Bound states of a network with seven attractive vertices and four leads

The wires are AB, DG of length 1; AC, BD, EJ, FH, FJ of length 2; BE, CI, DF, FI, GH, HJ of length 3. Half-infinite leads start at B, F (two of them) and G. A continuous ψ has the energy ∫ψ′² + Σαψ(vertex)², with α = −2 at B, C, D, E and I; α = −1 at A and G; α = 0 at F, H and J. Count the levels λ = −κ² below the continuum, and bound them.

Bounds on λ and κ are rounded outwards (lower ones down, upper ones up), and for the supersolution κ coth κℓ is rounded down and κ/sinh κℓ up. Percentages and factors come from the printed bounds, and are rounded up.

For given vertex values, named after the vertices, the least energy is approached with ψ linear on the wires and nearly constant on the leads:

A²/2 − B²/6 − 7C²/6 − D²/6 − 7E²/6 + 5F²/3 + G²/3 + 7H²/6 − 4I²/3 + 4J²/3 − 2AB − AC − BD − 2BE/3 − 2CI/3 − 2DF/3 − 2DG − EJ − FH − 2FI/3 − FJ − 2GH/3 − 2HJ/3
= (1/2)(A − 2B − C)² − (5/3)(C + 3B/5 + I/5)² − (7/6)(E + 2B/7 + 3J/7)² + (1/3)(G − 3D − H)² − (19/15)(I − 3B/19 + 5F/19)² − (383/266)(B + 133D/383 + 14F/383 − 38J/383)² − (3439/1149)(D + 2F/19 + 1149H/3439 + 3J/181)² + (34/19)(F − 15H/68 − 19J/68)² + (79783/73848)(H − 2867J/7253)² + (9096/7253)J².

With five negative squares, there are exactly five negative levels.

Cutting every wire at its midpoint lowers all levels, and forcing ψ = 0 at a vertex's neighbours raises the lowest. Either way, each attractive vertex is left at the centre of a star, whose κ solves one equation.

vertex | cut star | pinned star
A | κ[tanh(κ/2) + tanh(κ)] = 1, κ ≤ 0.888 | unbound: Σ1/ℓ = 3/2 ≥ 1
B | κ[1 + tanh(κ/2) + tanh(κ) + tanh(3κ/2)] = 2, κ ≤ 0.725 | κ[1 + coth(κ) + coth(2κ) + coth(3κ)] = 2, κ ≥ 0.132
C, E | κ[tanh(κ) + tanh(3κ/2)] = 2, κ ≤ 1.142 | κ[coth(2κ) + coth(3κ)] = 2, κ ≥ 0.977
D | κ[tanh(κ/2) + tanh(κ) + tanh(3κ/2)] = 2, κ ≤ 0.96 | κ[coth(κ) + coth(2κ) + coth(3κ)] = 2, κ ≥ 0.293
G | κ[1 + tanh(κ/2) + tanh(3κ/2)] = 1, κ ≤ 0.524 | unbound: Σ1/ℓ = 4/3 ≥ 1
I | κ[2 tanh(3κ/2)] = 2, κ ≤ 1.082 | κ[2 coth(3κ)] = 2, κ ≥ 0.994

So −1.31 ≤ λ₁ ≤ −0.988.

For given vertex values, the least energy plus κ²∫ψ² is a quadratic form. Its matrix Q has the diagonal α + κ×(leads) + Σκ coth κℓ and the off-diagonals −κ/sinh κℓ. At κ = 1.06, (κ coth κℓ, κ/sinh κℓ) is (1.349, 0.835) for ℓ = 1; (1.090, 0.259) for ℓ = 2; (1.063, 0.089) for ℓ = 3. Rounded down and applied to (5, 2, 20, 1, 3, 1, 1, 1, 15, 1), Q gives

A: 1.439×5 − 0.835×2 − 0.259×20 = 0.345
B: 2.562×2 − 0.835×5 − 0.259×1 − 0.089×3 = 0.423
C: 0.153×20 − 0.259×5 − 0.089×15 = 0.43
D: 1.502×1 − 0.259×2 − 0.089×1 − 0.835×1 = 0.06
E: 0.153×3 − 0.089×2 − 0.259×1 = 0.022
F: 6.426×1 − 0.089×(1 + 15) − 0.259×(1 + 1) = 4.484
G: 2.472×1 − 0.835×1 − 0.089×1 = 1.548
H: 3.216×1 − 0.259×1 − 0.089×(1 + 1) = 2.779
I: 0.126×15 − 0.089×(20 + 1) = 0.021
J: 3.243×1 − 0.259×(3 + 1) − 0.089×1 = 2.118

Such a positive vector with no negative row (a supersolution) makes Q positive semidefinite, so λ₁ ≥ −1.1236. In general Q has one negative pivot for each level below −κ². Take the pivots from A to J.

At κ = 1.051 they are 1.43, 2.04, 0.079, 1.44, 0.133, 6.37, 1.96, 3.18, 0.0044, 2.61, and at 1.05 the negative one is I's −0.00092, so −1.1047 ≤ λ₁ ≤ −1.1025.
At κ = 0.995 they are 1.34, 1.80, −0.041, 1.32, 0.030, 6.05, 1.75, 3.01, 0.219, 0.219, and at 0.994 the negative ones are C's −0.044 and J's −0.0063, so −0.9901 ≤ λ₂ ≤ −0.9880.
At κ = 0.951 they are 1.28, 1.60, −0.138, 1.19, −0.055, 5.80, 1.57, 2.89, 0.0017, 2.03, and at 0.95 the negative ones are C's −0.14, E's −0.057 and I's −0.0014, so −0.9045 ≤ λ₃ ≤ −0.9025.
At κ = 0.715 they are 0.967, 0.542, −0.820, 0.524, −0.515, 4.45, 0.022, 0.569, −1.23, 2.30, and at 0.714 the negative ones are C's −0.82, E's −0.52, H's −1.8 and J's −1.4, so −0.5113 ≤ λ₄ ≤ −0.5097.
At κ = 0.456 they are 0.700, −0.659, −0.570, 0.790, −0.798, 3.15, 0.038, −0.486, 4.88, 0.405, and at 0.455 the negative ones are B's −0.66, C's −0.57, E's −0.80, H's −1.8 and J's −0.084, so −0.20794 ≤ λ₅ ≤ −0.20702.

Against those upper bounds, κ² of the deepest cut stars overstates the binding energies by at most 19%, 33%, 30%, 81% and a factor of 3.9, and the supersolution, with κ set just above the numerical ground state's, overstates the first by at most 2.0%.